The low levels of Li₂H₄⁹⁺ as a piece of the face-centred cubic lattice

Nuclei 1–6, of charges 1, 3, 1, 1, 3, 1, are fixed at (0,0,1), (1,0,0), (1,1,1), (2,0,1), (2,1,0) and (3,1,1), in units of 1/√2. An electron in ℝ³, at distances r₁, …, r₆ from them, has H = −½Δ − 1/r₁ − 3/r₂ − 1/r₃ − 1/r₄ − 3/r₅ − 1/r₆ in atomic units. Which levels lie below −5.12, and in what order?

Bounds are rounded outwards (lower ones down, upper ones up). Gaps come from the printed bounds.

The point group C₂ makes the sites within {1,6}, {2,5} and {3,4} equivalent. Its 2 symmetry sectors are named here by a function that belongs to each, about the centroid, (s) being the invariant one. The second level of (s) is called 2(s). One s orbital on each of the 6 sites spans 3×(s) and 3×(x), and the 18 p orbitals span 9×(s) and 9×(x).

The table gives the distances Rᵢⱼ and, from their unrounded values, the potential of the other charges Zⱼ and ⟨H⟩ (rounded up) in each nucleus's own 1s orbital.
site | to 1 | to 2 | to 3 | to 4 | to 5 | to 6 | Σ Zⱼ/Rᵢⱼ | 1s energy
1 | 0 | 1 | 1 | 1.41 | 1.73 | 2.24 | 6.89 | −6.03
2 | 1 | 0 | 1 | 1 | 1 | 1.73 | 6.58 | −11.0
3 | 1 | 1 | 0 | 1 | 1 | 1.41 | 8.71 | −6.94

By Birman–Schwinger, the levels below −(3.2)²/2 are as many as the eigenvalues above 3.2 of Σ ZᵢPᵢₙ/n, where Zᵢ is site i's charge and Pᵢₙ projects on its shell n of Sturmians (hydrogen orbitals with exponent 3.2) in the inner product of −½Δ + 5.12. Past shell N, replacing 1/n by 0 can only lower that count, and by 1/(N+1) only raise it. The larger count is finite once 10/(N+1) < 3.2, from N = 3 on. Interval arithmetic gives these numbers of levels in each sector, and of states in all:
N | (s) | (x) | states | time
2 | ≥1 | ≥1 | ≥2 | 10 ms
3 | 2–5 | 2–5 | 4–10 | 30 ms
4 | 2–4 | 2–3 | 4–7 | 40 ms
6 | 4 | 3 | 7 | 0.2 s
So exactly 7 states, not counting spin, lie below −5.12.

Moving the exponent from 3.2 until a count changes encloses each level E.
level | N=4 (0.4 s) | N=6 (0.6 s) | N=9 (4.8 s) | functions | last gap/(−E)
1(s) | [−12.4, −11.3] | [−12.10, −11.79] | [−12.02, −11.91] | 855 | 0.9%
2(s) | [−7.81, −7.09] | [−7.66, −7.50] | [−7.617, −7.571] | 855 | 0.6%
3(s) | [−6.03, −5.06] | [−5.87, −5.72] | [−5.844, −5.822] | 855 | 0.4%
4(s) | [−5.73, −4.44] | [−5.42, −5.13] | [−5.342, −5.267] | 855 | 1%
1(x) | [−10.6, −8.6] | [−10.09, −9.53] | [−9.95, −9.76] | 855 | 2%
2(x) | [−7.22, −6.70] | [−7.146, −7.075] | [−7.133, −7.117] | 855 | 0.2%
3(x) | [−6.01, −4.53] | [−5.70, −5.36] | [−5.621, −5.539] | 855 | 1%
Of 12 pairs of levels in different sectors, these columns order 9, 11 and 12. N = 9 proves 1(s) < 1(x) < 2(s) < 2(x) < 3(s) < 3(x) < 4(s).

The first excitation, to 1(x), costs between 1.96 and 2.26.

With all lengths times 0.5, N = 9 gives 1(s) in [−18.719, −18.679], 1(x) in [−11.984, −11.928], 2(s) in [−10.030, −10.011], 2(x) in [−9.5518, −9.5436], 3(s) in [−7.467, −7.447], 3(x) in [−5.878, −5.836] and 4(s) in [−5.828, −5.811]. So these levels have the same order at both sizes.